Is there a gap in a chain of 3 species with biased exchange?

Each site of an infinite chain has the states |0⟩, |1⟩, |2⟩, and H = Σhᵢ, where hᵢ acts on 2 consecutive sites as 2P₁ + P₂ + 3P₃, with orthogonal projectors on
P₁: 2|01⟩ − 3|10⟩
P₂: |02⟩ − 2|20⟩
P₃: |12⟩ − 2|21⟩
Bound Δ, the infimum of the positive spectrum over all finite defects and domain walls between zero-energy states.

All bounds are rounded outwards (lower ones down, upper ones up). The percentage after “at least” comes from the printed bounds, and is rounded down.

The moves conserve the counts N(1) and N(2). Up to period 3, the repeating patterns on which no term acts are 0, 1 and 2.

Upper bounds. H maps a finite defect in such patterns only to other shapes and positions of it, and any positive level among these is at least Δ (z is the Bloch phase per step, tried at ±1). A search of hundreds of defects for low levels gave these examples:
- …111 2 111… only hops, in steps of 1. On it 5H = 15 − 6z − 6z⁻¹. At z = 1 this is 3/5.
- …000 2 000… only hops, in steps of 1. On it 5H = 5 − 2z − 2z⁻¹. At z = 1 this is 1/5.
- …000 1 000… only hops, in steps of 1. On it 13H = 26 − 12z − 12z⁻¹. At z = 1 this is 2/13.

On 3 sites, h₁+h₂ splits the strings on which it acts into connected classes:
001 010 100 (and 1 more with this spectrum): [[8,−12,0], [−12,26,−12], [0,−12,18]]/13, eigenvalues 0, 14/13, 38/13
002 020 200 (and 1 more with this spectrum): [[1,−2,0], [−2,5,−2], [0,−2,4]]/5, eigenvalues 0, 3/5, 7/5
012 021 102 120 201 210: [[79,−78,−60,0,0,0], [−78,169,0,0,−26,0], [−60,0,103,−26,0,0], [0,0,−26,91,0,−78], [0,−26,0,0,92,−60], [0,0,0,−78,−60,246]]/65, eigenvalues 0, 0.708, 1.21, 2.09, 3.45, …
112 121 211 (and 1 more with this spectrum): [[3,−6,0], [−6,15,−6], [0,−6,12]]/5, eigenvalues 0, 9/5, 21/5

Lower bounds. Let εₘ be the least nonzero level of m consecutive terms with open ends. Terms more than 1 apart commute, so their products are ≥ 0, and ‖h‖ ≤ 3. Squaring the block and adding its translates, as Knabe did, then gives Δ ≥ (mεₘ − 3)/(m − 1), which no length below makes positive. A semidefinite program also finds a γ for which H² − γH splits into positive m-term pieces and positive distant products, so Δ ≥ γ.
m | largest matrix | εₘ ≥ | in the class of | unknowns in the program | γ | seconds
2 | 6 | 3/5 | 002 | 3 | 0.153846 | 0.03
3 | 12 | 0.4343 | 0002 | – | not run | 0.01
4 | 30 | 0.3527 | 00002 | – | not run | 0.03
5 | 90 | 0.3071 | 000002 | – | not run | 0.06
6 | 210 | 0.2792 | 0000002 | – | not run | 0.2

A short certificate, checked exactly, is M = {h₁,h₂} + ΣᵢΣ_P aᵢ(P) g(P) Pᵢ ≥ 0, where h = Σg(P) P:
projector | g | a₁, a₂ | g − Σa
P₁ | 2 | 12/13, 12/13 | 2/13
P₂ | 1 | 1/2, 9/26 | 2/13
P₃ | 3 | 3/2, 35/26 | 2/13
The anticommutators have total weight 1 at distance 1, as in H², and farther terms commute and have products ≥ 0. So the translates of M add up to at most H² − (2/13)H, and Δ ≥ 2/13. On each class of connected states on which a term acts, M is
001 010 100 (and 1 more with this spectrum): [[96,−240,144], [−240,600,−360], [144,−360,216]]/169, eigenvalues 0 (×2), 912/169
002 020 200 (and 1 more with this spectrum): [[45,−142,104], [−142,453,−338], [104,−338,260]]/650, characteristic polynomial x(32500x² − 37900x + 357), eigenvalues 0, 0.00950, 1.16
012 021 102 120 201 210: eigenvalues 0, 0.0156, 0.136, 2.32, 6.79, …
112 121 211 (and 1 more with this spectrum): [[525,−1518,936], [−1518,4557,−3042], [936,−3042,2340]]/650, eigenvalues 0, 0.397, 11.0

The certificate meets the last defect's level, so Δ = 2/13 exactly. The level ε₆ exceeds Δ by at least 81%.